Spin-polarized electrons in the n = 3 Landau level at ν = 1/7 with Coulomb repulsion: bounds in the thermodynamic limit

Spin-polarized electrons are restricted to the n = 3 Landau level of the infinite plane, at filling ν = 1/7. In units of the magnetic length ℓ and e²/ℓ, the potential's Fourier transform is 2πf(q)/q with f = 1, the level's form factor is F(q) exp(−q²/4) with F = 1 − (3/2) q² + (3/8) q⁴ − (1/48) q⁶, and a uniform background cancels the q = 0 term. Bound e, the least energy per particle of a translation-invariant state.

Bounds are rounded outwards (lower ones down, upper ones up). Gaps come from the printed numbers.

A full level has the exchange energy −X, with X = ½∫ f F² exp(−q²/2) dq ≈ 0.35984 (rounded up), and uniform Hartree–Fock has e₀ = −νX ≈ −0.0514. Fourier components b_G of the local filling add Σ b_G² U(G)/(2ν), where U is the direct minus the exchange potential. These periodic states (the crystals are triangular), averaged over translations, bound e from above. Each shows its first shells with |b_G| > 0.002, with U at the unrounded G, and r collects the other shells and the rounding.
Stripes of wave number 0.85, G ≈ 0.85, 1.70, 2.55: e₀ + (7/2)·[2·0.138²·(−0.438) + 2·0.124²·(−0.329) + 2·0.103²·(−0.318) + r] ≤ −0.190, with r ≈ −0.0062.
Electron crystal, G ≈ 1.02, 1.76, 2.04: e₀ + (7/2)·[6·0.110²·(−0.412) + 6·0.066²·(−0.336) + 6·0.051²·(−0.353) + r] ≤ −0.2148, with r ≈ −0.0025.
Two-electron bubbles, G ≈ 0.72, 1.25, 1.44: e₀ + (7/2)·[6·0.109²·(−0.367) + 6·0.059²·(−0.334) + 6·0.041²·(−0.308) + r] ≤ −0.199, with r ≈ −0.006.
Three-electron bubbles, G ≈ 0.59, 1.02, 1.18: e₀ + (7/2)·[6·0.109²·(−0.129) + 6·0.058²·(−0.412) + 6·0.039²·(−0.355) + r] ≤ −0.147, with r ≈ −0.0068.

The pair projector on relative angular momentum m has the Fourier transform 4π L_m(q²) exp(−q²/2), with Laguerre's L_m. A positive-definite interaction costs at least its Hartree energy less its self-energy, which for that projector is ν − (−1)^m per particle. Pairs with even m don't occur, so their energies can be changed freely, and the others can be lowered. So add any pair energies w_m with w_m ≤ 0 for odd m and P(q) = f F² + 2q Σ w_m L_m(q²) ≥ 0 for q ≥ 0. Then e ≥ −X − (6/7) Σ_even w_m + (8/7) Σ_odd w_m.
With w₀, …, w₈ = −0.0707, 0, −0.0293, −0.0085, −0.0341, −0.0194, −0.0498, −0.0113, 0.0001, Σ w_m L_m(x) = −0.223 + 0.6946 x − 1.4349 x²/2! + 1.7248 x³/3! − 1.2666 x⁴/4! + 0.5499 x⁵/5! − 0.1261 x⁶/6! + 0.0105 x⁷/7! + 0.0001 x⁸/8!, at x = q². An exact root count shows P ≥ 0, with local minima of 0.00028 at q ≈ 0.93, 0.0020 at q ≈ 1.97, 0.016 at q ≈ 3.09 and 1.7 at q ≈ 4.38. So e ≥ −0.35984 + (−6/7)·(−0.1838) + (8/7)·(−0.0392) ≥ −0.2471.

The table gives the best such bound, with w_m to six places, as more m are used, so its rows are separate certificates that can beat the more coarsely rounded working above. It also describes the dual optimum (uncertified): the rings where P = 0, which carry all its structure factor, and its pairs per particle in each channel, which would be 2/7 without correlations.
m ≤ | e ≥ | gap | first rings, q | pairs, m = 1, 3, … | time
0 | −0.3599 | 89% | – | – | 50 ms
2 | −0.3599 | 89% | – | – | 0.3 s
4 | −0.3599 | 89% | – | – | 80 ms
6 | −0.3599 | 89% | – | – | 0.1 s
8 | −0.2465 | 19% | 0.93, 1.97, 3.09 | 0.25, 0, 0, 0 | 0.3 s
12 | −0.2320 | 11% | 1.00, 1.85, 2.73 | 0.04, 0, 0, 0 | 0.5 s
20 | −0.2319 | 10% | 1.01, 1.86, 2.71 | 0.02, 0, 0, 0 | 0.6 s
32 | −0.2316 | 10% | 0.98, 1.79, 2.15 | 0.04, 0, 0, 0 | 1 s
So −0.2316 ≤ e ≤ −0.2148, with the lower bound from the row m ≤ 32, whose own certificate isn't printed. Gaps are shares of e₀ − (−0.2148) = 0.1634, and include the trial state's error.

Other fillings, with m ≤ 20:
ν | e ≥ | e ≤ | best state tried
1/6 | −0.2389 | −0.2165 | two-electron bubbles
1/4 | −0.2624 | −0.2405 | two-electron bubbles
1/3 | −0.2816 | −0.2566 | three-electron bubbles
2/5 | −0.2928 | −0.2624 | three-electron bubbles
1/2 | −0.3075 | −0.2795 | stripes of wave number 0.85